Second-order bounds on the dipole moment μ_z of H₂SiF⁺

H₂SiF⁺ is planar (yz), with Si–F in that order along the twofold axis z. It has Si–H = 1.47 Å, Si–F = 1.57 Å and ∠HSiF = 116°. Ĥ is the Coulomb Hamiltonian of 10 electrons (14 more are frozen) in 9 orbitals: 6a₁² 2b₂² 2b₁² 7a₁² 3b₂² of Hartree–Fock (RHF) in cc-pVDZ, and the 4 virtual combinations closest to the STO-3G space. Its rounded integrals define a finite-basis problem, not the continuum one. Energies are in Eh, with totals counted from E(RHF) = −389.252 Eh. The Fock levels are 6a₁ −1.045 (54% on F), 2b₂ −0.945 (85% on F), 2b₁ −0.928 (94% on F), 7a₁ −0.905 (35% on Si), 3b₂ −0.790 (58% on H), 3b₁ −0.156 (94% on Si), 8a₁ 0.011 (47% on Si), 9a₁ 0.163 (74% on Si) and 4b₂ 0.278 (57% on Si). Percentages are uncertified weights of orbitals on sets of like atoms and, below, of vectors in excitations i → a of the RHF determinant (only the largest are listed).

ψ is the lowest of 1408 ¹A₁ states (in C₂v), and A is the dipole moment μ_z, Σqz over all charges q, about the centre of nuclear charge (in D). Operators are projected on these states. Enclose ⟨A⟩ in ψ with a width quadratic in the error of the trial states φ: configuration interaction truncated by excitation rank. A sharp floor under the second level may be used. Bounds are rounded outwards. Widths are taken from the printed bounds; other table entries, intermediate steps and diagnostics use unrounded values.

As exceptions, shares of the width and ratios quoted in the text come from the printed numbers. The bound s on the sine of φ's angle to ψ is rounded up.

The one-electron matrix of A has the rounded eigenvalues −5.49, −4.93, −4.92, −0.15, 2.15, 2.39, 5.43, 5.62, 5.77, and the frozen electrons add 5.46. Filling the unrounded ones from either end with 5 pairs gives A₋ = −21.3 ≤ A ≤ A₊ = 48.2. The second ¹A₁ level (82% 2b₁ → 3b₁), rounded down, is β = 0.360. A verified Cholesky factorization of Ĥ − β plus a rank-one term proves that only ψ lies below it (this step needs the whole matrix, and is not timed below). Let E and a be the means in φ, r = (Ĥ − E)φ, σ = ‖r‖ and f = (A − a)φ. By Temple and Eckart, the sine of φ's angle to ψ is at most s = σ/√(σ² + (β − E)²).

For x ⊥ φ, subtracting [Ĥ, |x⟩⟨φ| − |φ⟩⟨x|] from A leaves ⟨A⟩ unchanged since ψ is an eigenstate (the hypervirial theorem). In φ, the mean becomes a′ = a − 2⟨r, x⟩ and the spread ρ = ‖f − Kx‖, where K is Ĥ − E projected off φ. Splitting ψ along and across φ then puts ⟨A⟩ between a′ ∓ 2sρ + s²(A∓ − a′ ∓ 2σ‖x‖), and solving Kx ≈ f removes the term linear in s.

CISDTQ5 has E = −0.0504 and σ = 0.004246, so s = 0.004246/√(0.004246² + 0.4104²) ≈ 0.0104. It has a = −4.02548, ‖f‖ = 4.696 and ⟨r, f⟩ = 1.14×10⁻⁵. On f, K has mean 0.73188 and root mean square 0.74376, so the best multiple is x = (0.73188/0.74376²) f = 1.32 f, with ρ = 4.696×√(1 − (0.73188/0.74376)²) ≈ 0.836. With x minimizing ρ among m vectors f, Kf, …:
m | ms | ρ | ‖x‖ | a′ | 2sρ | lower | upper
0 | – | 4.70 | 0 | −4.02548 | 0.0972 | −4.13 | −3.92
1 | 8 | 0.836 | 6.21 | −4.02551 | 0.0173 | −4.045 | −4.002
2 | 21 | 0.528 | 6.44 | −4.02528 | 0.0109 | −4.039 | −4.008
4 | 37 | 0.271 | 6.62 | −4.02548 | 0.00562 | −4.033 | −4.014
8 | 56 | 0.0742 | 6.73 | −4.02541 | 0.00154 | −4.029 | −4.018
16 | 84 | 0.00424 | 6.75 | −4.02542 | 8.78×10⁻⁵ | −4.0274 | −4.0197
32 | 140 | 2.32×10⁻⁶ | 6.75 | −4.02542 | 4.80×10⁻⁸ | −4.0273 | −4.0198

At m = 16 the bounds are −4.02542 − 8.78×10⁻⁵ − 0.000107×(17.27 + 0.057) and −4.02542 + 8.78×10⁻⁵ + 0.000107×(52.23 + 0.057). The two terms in ρ are then 2.3% of the width, against 93% at m = 0. The last x is 28% 7a₁ → 8a₁, 25% 2b₁ → 3b₁ and 19% 7a₁ → 9a₁, and its largest contributions to a′ − a are 1.4×10⁻⁵ (6a₁ 2b₁ 7a₁² 3b₂² → 3b₁ 8a₁² 9a₁ 4b₂²), 1.1×10⁻⁵ (6a₁² 7a₁² 3b₂² → 8a₁² 9a₁² 4b₂²) and 5.7×10⁻⁶ (2b₁² 7a₁² 3b₂² → 3b₁² 8a₁² 4b₂²).

Diagonalization gives −4.02541, from which these errors are counted. Each row uses the first m within 15% of its best width, and the last column divides its width by 0.331, the distance from RHF's −4.356 to the uncertified true −4.025 (A₋ or A₊ marks a bound no better than that):
φ | dimension | σ | s | error of a | of the last a′ | width at m = 0 | m used | lower | upper | relative width
RHF | 1 | 0.265 | 0.594 | −0.33 | −0.031 | 37 | 2 | −13 | 17 | 91
CISD | 73 | 0.0849 | 0.204 | −0.013 | −0.0077 | 6.8 | 4 | −5.1 | −1.6 | 11
CISDT | 289 | 0.0523 | 0.127 | −0.012 | −0.0017 | 3.6 | 8 | −4.4 | −3.1 | 3.9
CISDTQ | 737 | 0.0135 | 0.0329 | −0.00016 | −0.00013 | 0.70 | 16 | −4.045 | −3.968 | 0.23
CISDTQ5 | 1144 | 0.00425 | 0.0104 | −7.1×10⁻⁵ | −7.9×10⁻⁶ | 0.21 | 16 | −4.0274 | −4.0197 | 0.023
CISDTQ56 | 1357 | 0.000889 | 0.00217 | −9.0×10⁻⁷ | −3.9×10⁻⁷ | 0.042 | 16 | −4.02551 | −4.02514 | 0.0011

From CISD to CISDTQ56, s falls 94-fold, the plain width 160-fold and the corrected one 9500-fold. The RHF value, −4.356065, is first excluded by CISDTQ, and CISDTQ56 proves that correlation in this space raises ⟨A⟩ by 0.33055 to 0.33093 D. ⟨A⟩ is negative, as CISD is the first to prove. Of the uncertified shift, 0.331, changes of occupation (chiefly 7a₁ −0.022, 3b₂ −0.029, 3b₁ +0.016, 8a₁ +0.034 and 4b₂ +0.017) supply 0.168. The other 0.163 is off-diagonal, A_pq times the density matrix, with its largest terms from 2b₁–3b₁ (2×1.29×0.0549 ≈ 0.14), 3b₂–4b₂ (2×1.86×0.0138 ≈ 0.051) and 6a₁–7a₁ (2×4.54×(−0.00336) ≈ −0.031).

Changing Si–F from 1.57 Å, with new orbitals, CISDTQ56 gives:
Si–F | RHF | range | s | m | ρ | a′ | lower | upper
1.40 Å | −3.41 | [−19.8, 44.9] | 0.0015 | 16 | 0.0017 | −3.19462 | −3.19466 | −3.19452
1.80 Å | −5.63 | [−23.3, 52.8] | 0.0035 | 16 | 0.0081 | −5.0680 | −5.0683 | −5.0672
2.10 Å | −7.08 | [−25.9, 59.2] | 0.0058 | 32 | 3.5×10⁻⁵ | −5.9793 | −5.9801 | −5.9771
2.50 Å | −8.39 | [−28.9, 67.8] | 0.0075 | 16 | 0.0072 | −6.1238 | −6.1252 | −6.1195

So ⟨A⟩ falls at each step from 1.40 Å to 2.50 Å.